Ground state of 10 particles with the logarithmic repulsion −ln r on a sphere under gravity

10 identical classical particles lie on the sphere ρ² + z² = 1, each with the energy U = 2(1 + z) (ρ is the distance from the z axis). Each of the 45 pairs adds v = −ln r, with r the straight-line distance. Enclose the lowest energy E₀ over all configurations.

Bounds are rounded outwards (lower ones down, upper ones up). Gaps come from the printed bounds, and shares of the gap are rounded so that they add up.

The tangent in r² at r = 1.49 gives v ≥ 0.10122 − 0.22522r² (rounded outwards). All points lie in a ball of squared radius 1, so Σ_pairs r² ≤ 100, while U ≥ 0, and E₀ ≥ −18.0.

The best of 600 numerical descents (point group Cs), with its particles grouped by place on the meridian, and with distances and energies from the unrounded positions:
particles | ρ | z | azimuths φ (°) | nearest r | ΣU | Σv within
3 | 0.94 to 0.97 | 0.26 to 0.35 | 41 192 297 | 0.98 to 1 | 7.7319 | −1.4461
1 | 1 | 0.009 | 117 | 0.977 | 2.0175 | 0
5 | 0.74 to 0.87 | −0.68 to −0.5 | 0 73 161 233 297 | 0.83 to 0.88 | 4.0688 | −1.7708
1 | 0.037 | −0.999 | 297 | 0.828 | 0.0013 | 0
Pairs between rows add −1.0926 (1 with 2), −5.2914 (1 with 3), −1.4132 (1 with 4), −1.6158 (2 with 3), −0.3688 (2 with 4), 0.5735 (3 with 4). The total, verified and rounded up, gives E₀ ≤ 1.395.

Let K(x, x′) = Σ_m K_m(s, s′) cos m(φ − φ′), s being the place on the meridian. If each K_m is a positive semidefinite form in a few functions of s, then Σ_ij K, with i = j included, is a sum of squares. Subtracting it and sharing the one-body terms among the pairs gives E₀ ≥ 45 min [v − 2K(x, x′) + W(x) + W(x′)] with W = [U − K(x, x)]/9. With functions adapted to the trial configuration above, a semidefinite program picks K at sampled positions, and the minimum is then bounded rigorously on small cells that cover all positions. Its dual, the relaxed optimum, is a pair distribution that no configuration need have. The table gives its (uncertified) particle count and mean z in zones cut midway between the rows above, omitting zones with under 0.01 and merging neighbours whose means nearly coincide. Gaps are relative to 10a|v′(a)| = 10.0, with a = 0.880 the median nearest distance.
functions for m = 0, 1, … | relaxed optimum | lower bound | gap | seconds
3 1 1 | 1.97 at 0.52, 1.89 at −0.16, 6.12 at −0.72, 0.02 at −0.99 | −1.58 | 30% | 4.4
5 2 2 | 1.35 at 0.43, 3.91 at −0.1, 3.93 at −0.72, 0.81 at −0.95 | 0.36 | 10% | 4.0
7 4 3 2 1 | 3.13 at 0.24, 0.77 at 0.02, 5.41 at −0.61, 0.69 at −0.98 | 1.283 | 1.1% | 5.0
9 6 5 4 3 2 2 | 4.31 at 0.18, 4.73 at −0.62, 0.96 at −0.99 | 1.354 | 0.41% | 4.9
11 9 8 7 6 5 4 3 2 1 | 4.35 at 0.18, 4.67 at −0.63, 0.98 at −1 | 1.359 | 0.36% | 6.7

Of the best kernel's gap of 0.036 (with shares from unrounded values), 44% is the trial's Σ_ij K, led by m = 1 (14%), m = 4 (7%), m = 0 (6%) and m = 7 (5%). Passing from sampled positions to whole cells loses 7%, and the rest is pairs above the minimum.

The number n of particles with z > cos(15π/32) ≈ 0.098 is 3 in the trial and 4.20 in the best kernel's relaxed optimum. Adding up the table's zones by their means would give 4.35, but the cut runs through a zone. Once n is fixed, pairs with two, one or no particles there can have separate minima. For n = 3 a new kernel gives 3 × 0.030188 + 21 × 0.030198 + 21 × 0.030245 ≥ 1.359. One more kernel is made for n = 0 to 2 together and one for n = 4 to 10 together (19 s in all), and each n takes the best bound from any kernel, the earlier ones included:
n | E, at least
0 | 1.364
1 | 1.362
2 | 1.360
3 to 5 | 1.359
6 to 9 | 1.360
10 | 1.361
No value of n is ruled out. In all, 1.359 ≤ E₀ ≤ 1.395, a gap of 0.36% against the tangent's 194%.